Certified bond orders and charges of a seven-site cluster with nine bonds in the Hubbard model

The seven sites have one orbital each, and the nine bonds are 1–2–…–7, 1–4, 1–7 and 3–7. The Hamiltonian is H = −t Σ hᵢⱼ + Σ εᵢnᵢ + U Σ nᵢ↑nᵢ↓, where hᵢⱼ = Σσ (c†ᵢσ cⱼσ + h.c.) hops along a bond. Here t = 1 and U = 4, so energies are in units of t. The site energy εᵢ is −2 on site 2, and 0 elsewhere.

Consider the lowest state of this finite lattice model with six electrons and total spin S = Sᶻ = 0, or the equal mixture if there are several. We bound its expectation values of 11 local operators X, such as h₅₆, n₂, n₄↑n₄↓ and S₁·S₄. A bond's order is ⟨hᵢⱼ⟩/2.

Bounds are rounded outwards (lower ones down, upper ones up, after a tiny safety margin that can shift even round values). Ratios and percentages come from the printed numbers.

The one-electron levels are −3.175, −1.748, −0.618, −0.454, 0, 1.618 and 2.378, so six free electrons close a shell below a gap of 0.164. Site by site, the frontier orbitals are (0, 0, 0, 0.60, 0.37, −0.37, −0.60) at −0.618 and (0.31, −0.40, 0.31, 0.27, −0.50, −0.50, 0.27) at −0.454. A Lanczos vector of spin 0 over 1225 determinants shows that the lowest singlet has ⟨H⟩ ≤ −7.1392, against −6.5345 for the best determinant found, a correlation energy of 0.6047. So that singlet's ⟨X⟩ lies between the least and greatest values over all moments that obey its ceiling on ⟨H⟩, make ⟨A†B⟩ a positive semidefinite matrix, and have ⟨A†Z⟩ = 0 for Z = Σnᵢ − 6 and the total Sᶻ and S⁺. They are also invariant under spin rotations and the four permutations of the sites that preserve H. A and B run over 1, cᵢσ, nᵢ, nᵢ↑nᵢ↓, cᵢ↑cᵢ↓ and the spins Sᵢ and the families below, together with adjoints, spin-rotated images and i ↔ j.

level | added | moments | ⟨H⟩ ≥ | room under the ceiling | room/correlation energy | seconds for all X
1 | nᵢ↓cᵢ↑ on the 7 sites | 102 | −8.3840 | 1.2448 | 206% | 0.9
2 | Sᶻᵢcⱼ↑ + S⁻ᵢcⱼ↓ on the 9 bonds; Sᶻᵢcₖ↑ + S⁻ᵢcₖ↓ on the 10 pairs i, k two bonds apart | 364 | −7.4849 | 0.3457 | 57% | 5.0
3 | nᵢcⱼ↑ on the 9 bonds; c†ⱼ↓cᵢ↑cᵢ↓ on the 9 bonds; c†ᵢσ cⱼσ′ and cᵢσ cⱼσ′ on the 9 bonds | 815 | −7.4079 | 0.2687 | 44% | 16
4 | stationarity conditions, ⟨[H, A†B]⟩ = 0, true of any eigenstate, for A and B of the form cᵢ↑ or nᵢ↓cᵢ↑ | 815 | −7.4009 | 0.2617 | 43% | 17

Each end of each interval on ⟨X⟩ has its own verified certificate.

X | free electrons | level 1 | level 2 | level 3 | level 4 | symmetry-averaged trial state
h₁₂ | 0.934 | [−0.13, 1.39] | [0.34, 1.21] | [0.393, 1.159] | [0.498, 1.056] | 0.884
h₁₄ | 0.573 | [0.10, 1.00] | [0.31, 0.86] | [0.361, 0.835] | [0.445, 0.762] | 0.545
h₄₅ | 1.696 | [−0.08, 1.70] | [0.48, 1.43] | [0.528, 1.360] | [0.616, 1.244] | 0.973
h₅₆ | 0.377 | [−0.61, 1.91] | [0.13, 1.56] | [0.237, 1.505] | [0.342, 1.317] | 0.984
h₅₆ − h₁₄ | −0.196 | [−1.35, 1.35] | [−0.56, 0.99] | [−0.440, 0.928] | [−0.305, 0.731] | 0.439
n₂ | 1.577 | [0.48, 1.75] | [0.79, 1.42] | [0.833, 1.374] | [0.964, 1.249] | 1.091
n₅ | 0.741 | [0.41, 1.20] | [0.57, 1.06] | [0.592, 1.040] | [0.666, 0.987] | 0.725
n₂↑n₂↓ | 0.622 | [−0.01, 0.75] | [0.00, 0.43] | [0.013, 0.393] | [0.065, 0.294] | 0.157
n₄↑n₄↓ | 0.324 | [−0.01, 0.28] | [0.003, 0.165] | [0.006, 0.152] | [0.026, 0.108] | 0.050
S₁·S₄ | −0.031 | [−0.70, 0.42] | [−0.35, 0.03] | [−0.324, 0.008] | [−0.297, 0.003] | −0.253
S₅·S₆ | −0.013 | [−0.74, 0.74] | [−0.58, 0.15] | [−0.550, 0.105] | [−0.507, 0.092] | −0.129

Level 1 proves that the interaction lowers ⟨n₄↑n₄↓⟩. No level proves that ⟨h₅₆⟩ > ⟨h₁₄⟩ or that the interaction lowers ⟨S₁·S₄⟩, as in the trial state. Subtracting level 4's intervals of h₅₆ and h₁₄ would give [−0.420, 0.872], 1.25 times as wide as bounding the difference itself. Stationarity narrows the intervals by 9% for S₅·S₆ up to 47% for n₂.

A worse trial state raises the ceiling. At level 3 the interval for h₁₄ then grows like this:

ceiling raised by | room | interval | width/√room
0 | 0.2687 | [0.361, 0.835] | 0.91
0.3 | 0.5687 | [0.234, 0.905] | 0.89
0.8 | 1.0687 | [0.079, 0.965] | 0.86
4 | 4.2687 | [−0.529, 1.001] | 0.74

From the first row to the third, the width goes as the room to the power 0.45, near the ½ expected if the least energy at fixed ⟨X⟩ is quadratic in ⟨X⟩.